Lattice gas on the square-octagon lattice, with V₁, V₂, V₃ and W

The infinite square-octagon lattice consists of the integer points (x, y) with exactly one coordinate divisible by 3, with metric R² = x² + y². Each site has an occupation n = 0 or 1, and H = Σ V nᵢnⱼ + Σ W nᵢnⱼnₖ, counting each pair once, with couplings labelled by symmetry class. W acts on every image of the triangle (1,0), (2,0), (0,1) (2 per site).

class | R² | example | pairs per site
1 | 1 | (1,0) to (2,0) | 1/2
2 | 2 | (1,0) to (0,1) | 1
3 | 4 | (−1,0) to (1,0) | 1/2

Bound the least energy per site E₀ at each density θ from 0 to 1, for (V₁, V₂, V₃, W) = (20, 17, 9, −2), (10, 1, 5, 1), (20, 5, 3, 3), (8, 2, 5, 3) and (3, 3, −3, 1).

With spatial averages θ = ⟨n⟩, P = ⟨nᵢnⱼ⟩ and T = ⟨nᵢnⱼnₖ⟩, the energy per site is E = (1/2)V₁P₁ + V₂P₂ + (1/2)V₃P₃ + 2WT. An inequality that holds in every state of a small cluster can be averaged over all the cluster's symmetry images. That makes it a linear constraint on these moments in any configuration, periodic or not. Below, a, b, c, … are the values on a cluster's sites, in order, and brackets give the classes of their pairs. Coexisting domains of two structures attain the chord between their points (θ, E). Kanamori's method proves a chord to be E₀ by writing E minus the chord as a sum of nonnegative terms.

For (20, 17, 9, −2), E = 10P₁ + 17P₂ + (9/2)P₃ − 4T. A search of periodic cells suggests these structures, with moments (θ, P₁, P₂, P₃, T):
I: the empty lattice; (0, 0, 0, 0, 0); E = 0
II: particles only where x ≡ 1 mod 3 (4-site cell); (1/4, 0, 0, 0, 0); E = 0
III: particles only where 3x + y ≡ 0, 1, 5 mod 6 (8-site cell); (1/2, 0, 0, 1/2, 0); E = 9/4
IV: vacancies only at (1,0), (0,2), with periods (3,3), (3,−3) (8-site cell); (3/4, 1/2, 1/2, 1/2, 3/8); E = 57/4
V: the full lattice; (1, 1, 1, 1, 1); E = 55/2

On the triangle a (1,0), b (2,0), c (0,1) [ab in class 1; abc in T], L₁ = ⟨ab(1−c)⟩ = P₁ − T ≥ 0.
Chord I–II is exact, as E = 4L₁ + 6P₁ + 17P₂ + (9/2)P₃ ≥ 0.
On the square a (0,−1), b (−1,0), c (1,0), d (0,1) [ab, ac, bd, cd in class 2; ad, bc in 3], the integer N = a+b+c+d has ⟨N⟩ = 4θ and ⟨N²⟩ = 4θ + 8P₂ + 4P₃, so (N−1)(N−2) ≥ 0 gives L₂ = 1 − 4θ + 4P₂ + 2P₃ ≥ 0.
Chord II–III is exact, as E − (9θ − 9/4) = 4L₁ + (9/4)L₂ + 6P₁ + 8P₂ ≥ 0.
On (1,0), (0,1) [in class 2], L₃ = ⟨(1−a)(1−b)⟩ = 1 − 2θ + P₂ ≥ 0.
On (1,0), (2,0) [in class 1], L₄ = ⟨(1−a)(1−b)⟩ = 1 − 2θ + P₁ ≥ 0.
On the sites of L₂, N = a+b+c+d has ⟨N⟩ = 4θ and ⟨N²⟩ = 4θ + 8P₂ + 4P₃, so (N−2)(N−3) ≥ 0 gives L₅ = 3 − 8θ + 4P₂ + 2P₃ ≥ 0.
On a (0,−1), b (1,0), c (2,0), d (0,1) [bc in 1; ab, bd in 2; ad in 3; abc, bcd in T], L₆ = ⟨abd(1−c) + c(1−a)(1−d) + (1−a)(1−b)(1−c)(1−d)⟩ = 1 − 3θ + P₁ + 2P₂ + P₃ − 2T ≥ 0.
Chord III–IV is exact, as E − (48θ − 87/4) = 8L₃ + 8L₄ + (5/4)L₅ + 2L₆ ≥ 0.
On (−1,0), (1,0) [in class 3], L₇ = ⟨(1−a)(1−b)⟩ = 1 − 2θ + P₃ ≥ 0.
Chord IV–V is exact, as E − (53θ − 51/2) = 13L₃ + 8L₄ + 2L₆ + (5/2)L₇ ≥ 0.

So at chemical potential μ the ground state has θ = 1/4 for 0 < μ < 9, θ = 1/2 for 9 < μ < 48 and θ = 3/4 for 48 < μ < 53. A linear program at fixed θ also bounds E₀, starting from the range that the one-site moment leaves each term alone (Fréchet's inequalities). The table gives its bound at the θ of II, III and IV as larger clusters are admitted, and the worst gap there, relative to the 41/8 by which III beats a random arrangement with the same θ, which has E = 59/8.

θ | 1/4 | 1/2 | 3/4 | gap
each term alone (Fréchet) | −1 | −2 | 51/4 | 83%
plus L on ≤ 3 sites | 0 | 0 | 55/4 | 44%
plus L on ≤ 4 sites | 0 | 9/4 | 57/4 | 0

For (10, 1, 5, 1), E = 5P₁ + P₂ + (5/2)P₃ + 2T. The candidates are:
I: θ = 0, E = 0
II: θ = 1/4, E = 0
VI: particles only where x − y ≡ 1 mod 3 (4-site cell); (1/2, 0, 1/4, 0, 0); E = 1/4
VII: vacancies only where y ≡ 2 mod 3 (4-site cell); (3/4, 1/2, 1/2, 1/2, 1/4); E = 19/4
V: θ = 1, E = 21/2

Chord I–II is exact, as E = 5P₁ + P₂ + (5/2)P₃ + 2T ≥ 0.
Chord II–VI is exact, as E − (θ − 1/4) = (1/4)L₂ + 5P₁ + 2P₃ + 2T ≥ 0.
On a (0,−1), b (1,0), c (2,0), d (0,1) [bc in 1; ad in 3; abc, bcd in T], L₈ = ⟨abcd + (1−a)(1−c)(1−d) + c(1−a)(1−b)(1−d)⟩ = 1 − 2θ − P₁ + P₃ + 2T ≥ 0.
Chord VI–VII is exact, as E − (18θ − 35/4) = 6L₄ + (1/4)L₅ + L₇ + L₈ ≥ 0.
On (1,0), (2,0), (0,1) [ab in 1; ac in 2; abc in T], L₉ = ⟨a(1−b)(1−c)⟩ = θ − P₁ − P₂ + T ≥ 0.
Chord VII–V is exact, as E − (23θ − 25/2) = 3L₃ + 7L₄ + (5/2)L₇ + 2L₉ ≥ 0.
So θ = 1/4 for 0 < μ < 1, θ = 1/2 for 1 < μ < 18 and θ = 3/4 for 18 < μ < 23.

For (20, 5, 3, 3), E = 10P₁ + 5P₂ + (3/2)P₃ + 6T. The candidates are:
I: θ = 0, E = 0
II: θ = 1/4, E = 0
III: θ = 1/2, E = 3/4
VIII: vacancies only where 2x + 3y ≡ 0, 4 mod 6 (8-site cell); (5/8, 1/4, 1/4, 1/2, 0); E = 9/2
VII: θ = 3/4, E = 39/4
V: θ = 1, E = 45/2

Chord I–II is exact, as E = 10P₁ + 5P₂ + (3/2)P₃ + 6T ≥ 0.
Chord II–III is exact, as E − (3θ − 3/4) = (3/4)L₂ + 10P₁ + 2P₂ + 6T ≥ 0.
Chord III–VIII is exact, as E − (30θ − 57/4) = 2L₃ + 10L₄ + (3/4)L₅ + 6T ≥ 0.
On a (1,0), b (2,0), c (0,1), d (3,1), e (0,2), f (3,2), add these lines, whose means follow the arrows:
  −(c + d) → −2θ
  −ab → −P₁
  −(ac + bd) → −2P₂
  cd − ef → 0, in a further class 6′, with R² = 9
  abc + abd + ace + bdf → 4T
Over 2⁶ states the least sum is −2, so L₁₀ = 2 − 2θ − P₁ − 2P₂ + 4T ≥ 0.
Chord VIII–VII is exact, as E − (42θ − 87/4) = 5L₃ + (23/2)L₄ + (3/4)L₅ + (3/2)L₁₀ ≥ 0.
Chord VII–V is exact, as E − (51θ − 57/2) = 11L₃ + 16L₄ + (3/2)L₇ + 6L₉ ≥ 0.
So θ = 1/4 for 0 < μ < 3, θ = 1/2 for 3 < μ < 30, θ = 5/8 for 30 < μ < 42 and θ = 3/4 for 42 < μ < 51.

For (8, 2, 5, 3), E = 4P₁ + 2P₂ + (5/2)P₃ + 6T. The candidates are:
I: θ = 0, E = 0
II: θ = 1/4, E = 0
VI: θ = 1/2, E = 1/2
VIII: θ = 5/8, E = 11/4
VII: θ = 3/4, E = 23/4
V: θ = 1, E = 29/2

Chord I–II is exact, as E = 4P₁ + 2P₂ + (5/2)P₃ + 6T ≥ 0.
Chord II–VI is exact, as E − (2θ − 1/2) = (1/2)L₂ + 4P₁ + (3/2)P₃ + 6T ≥ 0.
Chord VI–VIII is exact, as E − (18θ − 17/2) = (11/2)L₄ + (1/2)L₅ + (3/2)L₈ + 3T ≥ 0.
Chord VIII–VII is exact, as E − (24θ − 49/4) = (11/2)L₄ + (5/4)L₅ + (3/2)L₁₀ ≥ 0.
Chord VII–V is exact, as E − (35θ − 41/2) = 8L₃ + 10L₄ + (5/2)L₇ + 6L₉ ≥ 0.
So θ = 1/4 for 0 < μ < 2, θ = 1/2 for 2 < μ < 18, θ = 5/8 for 18 < μ < 24 and θ = 3/4 for 24 < μ < 35.

For (3, 3, −3, 1), E = (3/2)P₁ + 3P₂ − (3/2)P₃ + 2T. The candidates are:
I: θ = 0, E = 0
III: θ = 1/2, E = −3/4
IX: vacancies only at (0,−1), (2,0), (4,0), (0,1), (2,3), (4,3), with periods (6,0), (0,6) (16-site cell); (5/8, 1/4, 1/4, 5/8, 0); E = 3/16
X: vacancies only where 3x + y ≡ 0 mod 6 (8-site cell); (3/4, 1/2, 1/2, 3/4, 1/4); E = 13/8
V: θ = 1, E = 5

On the sites of L₇, L₁₁ = ⟨a(1−b)⟩ = θ − P₃ ≥ 0.
Chord I–III is exact, as E + (3/2)θ = (3/2)L₁₁ + (3/2)P₁ + 3P₂ + 2T ≥ 0.
Chord III–IX is exact, as E − ((15/2)θ − 9/2) = 3L₃ + (3/2)L₄ + (3/2)L₁₁ + 2T ≥ 0.
Chord IX–X is exact, as E − ((23/2)θ − 7) = 4L₃ + 2L₄ + (1/2)L₁₀ + (3/2)L₁₁ ≥ 0.
Chord X–V is exact, as E − ((27/2)θ − 17/2) = 5L₃ + (7/2)L₄ + 2L₉ + (3/2)L₁₁ ≥ 0.
So θ = 1/2 for −3/2 < μ < 15/2, θ = 5/8 for 15/2 < μ < 23/2 and θ = 3/4 for 23/2 < μ < 27/2.

The searches whose results were kept took 0.1 s, with candidate clusters and inequalities already listed.